Five electrons on a sphere around a monopole

Five electrons move on a continuous sphere of radius R = 1 bohr, pierced evenly by three flux quanta (all Landau levels, no Zeeman term). In units of R and ħ²/mR², and with kinetic momenta π, H = Σ½πᵢ² + ΣV over ten pairs, with V = 1/r along the chord r. E is the lowest level with S = 1/2, L = 5/2.

Bounds are rounded outwards (lower ones down, upper ones up). Gaps come from the printed numbers.

Shells l = 3/2, 5/2, 7/2, 9/2, … have energies 0.75, 3.25, 6.75, 11.25, … This symmetry first occurs in the configuration (3/2)⁵, and has 1, 7, 19, 6, 26, 38, 16, … multiplets at kinetic energies 3.75, 6.25, 8.75, 9.75, 11.25, 12.25, 13.75, … So r ≤ 2 gives E ≥ 3.75 + 10 × 0.5 = 8.75.

In Legendre polynomials 1/r = ΣPₖ and r = 4/3 − (4/5)P₁ − (4/21)P₂ − (4/45)P₃ − … By exchange symmetry and angular momentum J, that state and the first of some other symmetries have these numbers of pairs.
pair | J | ⟨1/r⟩ = ⟨P₀⟩ + ⟨P₁⟩ + … | ⟨r⟩ | S = 1/2, L = 5/2 | S = 3/2, L = 3/2 | S = 1/2, L = 3/2 | S = 1/2, L = 7/2
(3/2)², antisymmetric | 0 | 1 − 3/5 + 1/5 − 1/35 = 4/7 | 16/9 | 3/4 | 5/4 | 2 | 3/4
(3/2)², antisymmetric | 2 | 1 − 3/25 − 3/25 − 1/175 = 132/175 | 2288/1575 | 21/4 | 25/4 | 4 | 21/4
(3/2)², symmetric | 1 | 1 − 11/25 + 1/25 + 3/175 = 108/175 | 176/105 | 29/20 | 3/4 | 6/5 | 3/4
(3/2)², symmetric | 3 | 1 + 9/25 + 1/25 + 1/1225 = 1716/1225 | 2288/2205 | 51/20 | 7/4 | 14/5 | 13/4
For S = 1/2, L = 5/2, first order is 3.75 + 1 × (0.4286 + 3.9600 + 0.8949 + 3.5721), so E ≤ 12.606. Bazley's V ≥ Π(ΠV⁻¹Π)⁻¹Π, with Π projecting on this configuration, puts 1/⟨r⟩ for ⟨1/r⟩, giving 3.75 + 1 × (0.4219 + 3.6140 + 0.8651 + 2.4575) ≈ 11.109, but the untouched levels start at 6.25, so only that much is proved.

Projecting V + c on all products under a kinetic cut leaves the others above cut − 10c. For example 1/(V + 0.5) ≈ 0.773 − 0.318P₁ − 0.137P₂ − 0.0748P₃ − … Against Rayleigh–Ritz there, relative to the Coulomb shift 8.42:
cut | multiplets | c | lower | upper | gap | time
8.75 | 8 | 0 | 8.750 | 12.369 | 43% | 70 ms
11.25 | 33 | 0 | 11.250 | 12.245 | 12% | 0.18 s
14.75 | 118 | 0.2 | 11.848 | 12.190 | 4.1% | 0.47 s
17.25 | 253 | 0.5 | 11.920 | 12.165 | 2.9% | 1.7 s
At the last cut c = 0 would give 11.887. Altogether 11.920 ≤ E ≤ 12.165. In the trial state's main configurations, the projected (and trial) state has weight 0.937 (0.905) in (3/2)⁵, 0.048 (0.066) in (3/2)⁴(5/2), 0.011 (0.019) in (3/2)³(5/2)², 0.002 (0.005) in (3/2)³(5/2)(7/2) and 0.001 (0.002) in (3/2)⁴(7/2), and its pairs average P₁ ≈ −0.124 (−0.129), P₂ ≈ −0.050 (−0.057) and P₃ ≈ −0.004 (−0.008).

The same method encloses those other symmetries' lowest levels.
symmetry | first in | first order | lowest level | against E
S = 3/2, L = 3/2 | (3/2)⁵ | 3.75 + 1 × (0.7143 + 4.7143 + 0.4629 + 2.4514) ≈ 12.093 | [11.60, 11.80] | 0.120 to 0.565 below
S = 1/2, L = 3/2 | (3/2)⁵ | 3.75 + 1 × (1.1429 + 3.0171 + 0.7406 + 3.9223) ≈ 12.573 | [11.81, 12.18] | order undecided
S = 1/2, L = 7/2 | (3/2)⁵ | 3.75 + 1 × (0.4286 + 3.9600 + 0.4629 + 4.5527) ≈ 13.154 | [12.24, 12.60] | 0.075 to 0.680 above